8 to 59 fermions held together by a linear potential in two dimensions

N identical fermions move in the two-dimensional continuum at zero total momentum, with H = Σpᵢ²/2m + Σv(rᵢⱼ) over all pairs and v(r) = r. Units are ħ = m = 1. They have four spin states. Bound the bottom E of the spectrum when these hold 2 + 2 + 2 + 2, 10 + 10 + 9 + 9 or 15 + 15 + 15 + 14 particles.

Bounds are rounded outwards (lower ones down, upper ones up), with each boson energy in the summary rounded up. Gaps come from the printed numbers.

Pairs. At zero total momentum H is the sum over pairs of ap² + v with a = 2/N (Hall–Post), so an even pair is above that operator's lowest even level, and an odd pair above its lowest odd one. Even pairs outnumber odd ones by at most Σ(column − row) over the Young diagram whose columns are the spin populations.
Stars. H is also half the sum, over each choice of a central particle, of the others moving independently around it in ap² + v with a = 1/(N − 1) (Lévy-Leblond). They must fill its levels by Pauli's rule. Let Fₙ be the sum of the lowest n states; labels such as 1p count the levels within a partial wave. A spin state with n particles then contributes [(N − n)Fₙ + nFₙ₋₁]/2.
Upper bounds come from determinants of oscillator orbitals, the lowest being exp(−r²/2s), filled in the order x, y, xx, xy, …. With Q quanta, their internal kinetic energy is (Q + (N − 1))/2s, and their potential energy is a sum of Talmi integrals Iₖ, the means of v in the densities r²ᵏ exp(−r²/2s). As v is concave in r², any tangent α + λr² lies above it, and that solvable problem bounds E from the same side (envelope theory).

N = 2 + 2 + 2 + 2. At a = 1/4 the even and odd levels are at least 1.094 and 1.809. The diagram gives 8, so at least 10 of the 28 pairs are odd, and E ≥ 18 × 1.094 + 10 × 1.809 ≥ 37.78. At a = 1/7 the lowest states are at or above 0.908 (1s) and 1.501 (1p ×2), so E ≥ 12 F₂ + 4 F₁ = 12 × 2.409 + 4 × 0.908 ≥ 32.54. The determinant has Q = 4 and ⟨H⟩ = 5.5/s + (33/2)I₀ + 7I₁ + (9/2)I₂. At s = 0.394, I₀, I₁, … ≈ 0.7867, 1.180, 1.475, so ⟨H⟩ ≈ 13.96 + 27.88 and E ≤ 41.84. The tangent at r = 1.07 has α ≈ 0.5350 and λ ≈ 0.4673, so E ≤ 28α + 11√(16λ) ≤ 45.06.

N = 10 + 10 + 9 + 9. At a = 1/19 the even and odd levels are at least 0.651 and 1.076. The diagram gives −107, so at least 405 of the 703 pairs are odd, and E ≥ 298 × 0.651 + 405 × 1.076 ≥ 629.7. At a = 1/37 the lowest states are at or above 0.521 (1s), 0.861 (1p ×2), 1.101 (2s), 1.145 (1d ×2), 1.348 (2p ×2) and 1.397 (1f ×2), so E ≥ 28 F₁₀ + 39 F₉ + 9 F₈ = 28 × 11.124 + 39 × 9.727 + 9 × 8.330 ≥ 765.7. The determinant has Q = 74 and ⟨H⟩ ≈ 55.5/s + 1557.4 √s. At s = 0.172, ⟨H⟩ ≈ 322.7 + 645.9 and E ≤ 968.6. The tangent at r = 0.983 has α ≈ 0.4915 and λ ≈ 0.5086, so E ≤ 703α + 111√(76λ) ≤ 1035.7.

N = 15 + 15 + 15 + 14. At a = 2/59 the even and odd levels are at least 0.5622 and 0.9295. The diagram gives −319, so at least 1015 of the 1711 pairs are odd, and E ≥ 696 × 0.5622 + 1015 × 0.9295 ≥ 1334. At a = 1/58 the lowest states are at or above 0.4487 (1s), 0.7419 (1p ×2), 0.9481 (2s), 0.9862 (1d ×2), 1.1607 (2p ×2), 1.2033 (1f ×2), 1.3355 (3s), 1.3596 (2d ×2) and 1.4025 (1g ×2), so E ≥ 66 F₁₅ + 45 F₁₄ + 7 F₁₃ = 66 × 16.4407 + 45 × 15.0382 + 7 × 13.6357 ≥ 1857. The determinant has Q = 156 and ⟨H⟩ ≈ 107/s + 4201.2 √s. At s = 0.137, ⟨H⟩ ≈ 781.02 + 1555.01 and E ≤ 2337. The tangent at r = 0.973 has α ≈ 0.4865 and λ ≈ 0.5139, so E ≤ 1711α + 214√(118λ) ≤ 2499.

Summary. The first bound puts every pair in the even level. The gap is between the best lower bound and the upper one, relative to the trial state's kinetic energy.
N | no Pauli rule | parity | stars | upper bound | gap
2 + 2 + 2 + 2 | 30.63 | 37.78 | 32.54 | 41.84 | 29% (parity)
10 + 10 + 9 + 9 | 457.6 | 629.7 | 765.7 | 968.6 | 63% (stars)
15 + 15 + 15 + 14 | 961 | 1334 | 1857 | 2337 | 61% (stars)
Subtracting the energy of a Gaussian state of as many bosons proves that antisymmetry costs at least 37.78 − 30.76 = 7.02 for N = 8, 765.7 − 459.4 = 306.3 for N = 38 and 1857 − 966 = 891 for N = 59.